The saturation field of a spin-½ Heisenberg strip with two sites, two triangles and one square per cell

Each cell n ∈ ℤ has spins aₙ and bₙ of length ½ (ħ = 1), and

H = H₀ − h Sᶻ_total, with H₀ = Σₙ [−aₙ·bₙ − aₙ·bₙ₊₁ − aₙ·aₙ₊₂ − bₙ·bₙ₊₂ + bₙ·aₙ₊₂].

Bracket h_sat, the least h at which the polarized state is a ground state.

Bounds, and their ratios to the one-magnon threshold h₁, are rounded outwards (lower ones down, upper ones up), but values after ≈ are rounded to the nearest. Those ratios and the excesses come from the printed numbers.

The polarized state has ⟨H₀⟩ = −4 × 1/4 + 1/4 = −0.75 per cell. A magnon (one spin lowered by a step) of momentum k costs an eigenvalue of h + T, where the Hermitian matrix T has

T_aa = 1.5 − cos 2k, T_bb = 1.5 − cos 2k, T_ab = −0.5 − 0.5 e^(ik) + 0.5 e^(−2ik).

With u = cos k, det(h + T) = h² − 4u²h + 5h + 4u⁴ + 2u³ − 9u² − 2u + 5. This is h(h + 1) at k = 0 and h(h + 1) at k = π. Over all k, the largest root in h occurs at k ≈ 0.094π. Below it a magnon lowers the energy, so h_sat ≥ h₁ ≈ 0.03542.

For each spin let ν = ½ − Sᶻ and β = S⁺. Then, summing the quadratic form over sites, H = const + β†(h + T)β + V, with

V = Σₙ [−ν(aₙ)ν(bₙ) − ν(aₙ)ν(bₙ₊₁) − ν(aₙ)ν(aₙ₊₂) − ν(bₙ)ν(bₙ₊₂) + ν(bₙ)ν(aₙ₊₂)].

Magnons attract through ν(aₙ)ν(bₙ), ν(aₙ)ν(bₙ₊₁), ν(aₙ)ν(aₙ₊₂) and ν(bₙ)ν(bₙ₊₂), so h₁ might not suffice.

N magnons that change H₀ by E prove h_sat ≥ −E/N. Each row below limits the span from the first magnon to the last, in sites ordered a₁, b₁, a₂, …, which cramps the larger N.

N | greatest span | states | momentum | mean span | h_sat ≥ | above h₁?
2 | 48 | 96 | 0 | 8.7 | 0.0378 | yes
3 | 24 | 552 | π | 9.1 | 0.0477 | yes
4 | 16 | 1120 | 0 | 8.4 | 0.0270 | no
5 | 12 | 990 | π | 7.4 | −0.0205 | no
6 | 12 | 1584 | 0 | 8.3 | −0.0204 | no

The three magnons favour a₁b₁b₃ (4.4%), a₁a₃b₃ (4.4%) and a₁b₁a₂ (3.6%), with the rest spread over other configurations. A matrix-product state of bond dimension 16 has ⟨H₀⟩ ≤ −0.89606 and ⟨Sᶻ⟩ ≥ 0.22251 per cell, which gives h_sat ≥ (−0.75 + 0.89606)/(1 − 0.22251) ≥ 0.1878.

From above, H is the sum of the translates of

K = −(1/2) (a₂·b₂ + a₃·b₃) − a₂·b₃ − a₂·a₄ − b₁·b₃ + (1/2) (b₁·a₃ + b₂·a₄) − h[(1/3) (aᶻ₂ + aᶻ₃ + aᶻ₄ + bᶻ₁ + bᶻ₂ + bᶻ₃)],

whose polarized state lies below all its states with 1, 2, 3 and 4 magnons beyond h ≈ 0.4843, 0.479, 0.319 and 0.240 respectively (no larger number needs more than the highest of these), so h_sat ≤ 0.485. Longer runs of sites, and added terms that cancel between translates, give these upper bounds:

best cluster tried of each length | equal shares | best terms added | excess over 0.1878 | time
b₁…a₄ | 0.485 | 0.313 | 67% | 0.07 s
a₁…a₄ | 0.809 | 0.255 | 36% | 0.1 s
b₁…a₅ | 0.607 | 0.229 | 22% | 0.2 s
a₁…a₅ | 0.684 | 0.226 | 20% | 2 s

So 0.1878 ≤ h_sat ≤ 0.226, which is 5.3 to 6.4 times h₁. The lower bound comes from the matrix-product state, and the upper from the row a₁…a₅, by separate certificates that are not printed.

With coupling g on bₙ·aₙ₊₂, and 2, 3 and 4 magnons kept within spans of only 32, 16 and 10 sites, which can understate or hide their binding:

g | h₁ | reached at | from 2 to 4 magnons | best upper bound on b₁…a₅
1.5 | 0.5 | k = π | 0.5131 (N = 2) | 0.6867
2 | 1 | k = π | 1.0056 (N = 2) | 1.1631
3 | 2 | k = π | no clear gain | 2.1355